An entropy bound for a polygonal well

A particle in the plane has H = −∇² + N² (ħ²/2m = 1), where N = max[|2y − 2x|, |−3x − y|, |−2x − 2y|]. Enclose its lowest energy E₀.

Bounds are rounded outwards (lower ones down, upper ones up). Percentage gaps come from the rounded numbers as printed.

Cut the polygon N ≤ 1 into triangles from the origin, which come in opposite pairs. Half of the polygon's sides are
  2y − 2x = 1 from (0, 1/2) to (−3/8, 1/8): area 3/32, |∇N|² = 8
  −3x − y = 1 from (−3/8, 1/8) to (−1/4, −1/4): area 1/16, |∇N|² = 10
  −2x − 2y = 1 from (−1/4, −1/4) to (0, −1/2): area 1/16, |∇N|² = 8
So its area is A = 2(3/32 + 1/16 + 1/16) = 7/16, and |∇N|² has the mean μ = 2(3/4 + 5/8 + 1/2)/(7/16) = 60/7.

The logarithmic Sobolev inequality and Gibbs's principle give βE₀ ≥ 2 + ln(πβ/Z) for every β > 0, where Z = ∫exp(−βN²) = A/β. The best β makes the right side 2. The logarithmic Sobolev bound is E₀ ≥ 2√(π/A) = 2√(16π/7) = 8√7·√π/7 > 5.35.

A maximum exceeds an average, so N² ≥ (1/2)(2y − 2x)² + (1/2)(−3x − y)² = 13x²/2 − xy + 5y²/2. With that oscillator's matrix M, E₀ ≥ √(tr M + 2√det M) = √(9 + 2√16) = √17 > 4.12, which is worse.

The state exp(−aN²/2) has the energy μa + 1/a. The best width of the trial state gives E₀ ≤ 2√μ = 2√(60/7) = 4√105/7 < 5.86.

So 5.35 ≤ E₀ ≤ 5.86, a gap of 8.7% of the upper bound. A grid gives about 5.44 (uncertified).